A nonomino in the magnetic field B = 2.5

· · ■ ·
· ■ ■ ■
■ ■ ■ ■
■ · · ·

These unit squares have the origin at the picture's lower left corner. Bound the lowest eigenvalue λ₁ of the continuum (−i∇ − A)², with curl A = B and hard walls.

Bounds, including that on |A|, are rounded outwards (lower ones down, upper ones up). Percentages come from the printed bounds.

The flux is 2.5×9/2π = 3.58 quanta. Take A = B(0.1x − 0.5y + 0.7, 0.5x − 0.1y − 0.9).

hull corner | A/B | squared
(4, 1) | (0.6, 1) | 1.36
(4, 3) | (−0.4, 0.8) | 0.8
(3, 4) | (−1, 0.2) | 1.04
(2, 4) | (−1.1, −0.3) | 1.3
(0, 2) | (−0.3, −1.1) | 1.3
(0, 0) | (0.7, −0.9) | 1.3
(1, 0) | (0.8, −0.4) | 0.8

So |A| ≤ 1.17B, and by the triangle inequality no √λₙ moves faster than 1.17 per unit of B. If the bound so carried for level n exceeds Ritz value n − 1, Lehmann–Goerisch restores tight lower bounds below n. Each step thus spends at least one level. At B = 0, where Lehmann–Goerisch starts the chain from Liu's bound on a higher level, 3.2201 ≤ λ₁ ≤ 3.2205. Each row carries one bound to the next field, checks it against the Ritz value below it, and encloses λ₁ there.

at the old B | new B | carried bound | Ritz | λ₁
λ₂₇ ≥ 49.05 | 0.02 | (√49.05 − 0.0234)² ≥ 48.72 | λ₂₆ ≤ 46.92 | 3.220 to 3.221
λ₂₅ ≥ 45.46 | 0.04 | (√45.46 − 0.0234)² ≥ 45.14 | λ₂₄ ≤ 44.20 | 3.220 to 3.221
λ₂₄ ≥ 43.64 | 0.06 | (√43.64 − 0.0234)² ≥ 43.33 | λ₂₃ ≤ 42.59 | 3.220 to 3.221
λ₂₂ ≥ 41.86 | 0.08 | (√41.86 − 0.0234)² ≥ 41.55 | λ₂₁ ≤ 40.74 | 3.220 to 3.222
λ₂₁ ≥ 40.26 | 0.16 | (√40.26 − 0.0936)² ≥ 39.08 | λ₂₀ ≤ 38.31 | 3.222 to 3.223
λ₂₀ ≥ 37.98 | 0.18 | (√37.98 − 0.0234)² ≥ 37.69 | λ₁₉ ≤ 36.84 | 3.223 to 3.224
λ₁₉ ≥ 36.50 | 0.3 | (√36.50 − 0.1404)² ≥ 34.82 | λ₁₈ ≤ 34.25 | 3.228 to 3.230
λ₁₈ ≥ 34.03 | 0.36 | (√34.03 − 0.0702)² ≥ 33.21 | λ₁₇ ≤ 32.63 | 3.232 to 3.234
λ₁₇ ≥ 32.34 | 0.42 | (√32.34 − 0.0702)² ≥ 31.54 | λ₁₆ ≤ 31.03 | 3.237 to 3.238
λ₁₆ ≥ 30.82 | 0.5 | (√30.82 − 0.0936)² ≥ 29.78 | λ₁₅ ≤ 29.48 | 3.244 to 3.245
λ₁₅ ≥ 29.23 | 0.58 | (√29.23 − 0.0936)² ≥ 28.22 | λ₁₄ ≤ 27.85 | 3.252 to 3.254
λ₁₄ ≥ 27.67 | 0.66 | (√27.67 − 0.0936)² ≥ 26.69 | λ₁₃ ≤ 26.31 | 3.262 to 3.263
λ₁₃ ≥ 26.13 | 0.8 | (√26.13 − 0.1638)² ≥ 24.48 | λ₁₂ ≤ 24.24 | 3.282 to 3.283
λ₁₂ ≥ 24.04 | 0.92 | (√24.04 − 0.1404)² ≥ 22.68 | λ₁₁ ≤ 22.39 | 3.302 to 3.303
λ₁₁ ≥ 22.26 | 1.04 | (√22.26 − 0.1404)² ≥ 20.95 | λ₁₀ ≤ 20.87 | 3.325 to 3.326
λ₁₀ ≥ 20.73 | 1.24 | (√20.73 − 0.234)² ≥ 18.65 | λ₉ ≤ 18.51 | 3.369 to 3.370
λ₉ ≥ 18.46 | 1.4 | (√18.46 − 0.1872)² ≥ 16.88 | λ₈ ≤ 16.64 | 3.409 to 3.411
λ₈ ≥ 16.59 | 1.52 | (√16.59 − 0.1404)² ≥ 15.46 | λ₇ ≤ 15.22 | 3.443 to 3.444
λ₇ ≥ 15.20 | 1.64 | (√15.20 − 0.1404)² ≥ 14.12 | λ₆ ≤ 13.95 | 3.479 to 3.481
λ₆ ≥ 13.86 | 1.92 | (√13.86 − 0.3276)² ≥ 11.52 | λ₅ ≤ 11.39 | 3.574 to 3.575
λ₅ ≥ 11.34 | 1.98 | (√11.34 − 0.0702)² ≥ 10.87 | λ₄ ≤ 10.58 | 3.596 to 3.597
λ₄ ≥ 10.52 | 2.18 | (√10.52 − 0.234)² ≥ 9.056 | λ₃ ≤ 8.852 | 3.674 to 3.675
λ₃ ≥ 8.784 | 2.5 | (√8.784 − 0.3744)² ≥ 6.704 | λ₂ ≤ 6.077 | 3.81345 to 3.81411

After 23 steps with 1571 quintic functions (18 s), 3.81345 ≤ λ₁ ≤ 3.81411, a width of 0.11% of the magnetic shift, which is about 3.81411 − 3.2201 = 0.59401. Also 6.069 ≤ λ₂ ≤ 6.077. The Landau bound λ₁ ≥ B reaches 66% of λ₁, and the diamagnetic bound, which is the field-free 3.2201, reaches 84%. Uncertified, the field-free state has the position covariance C ≈ [0.298, 0.011; 0.011, 0.161], so its shift B² det C/tr C ≈ 0.652 in the best linear gauge is 1.10 times the true one.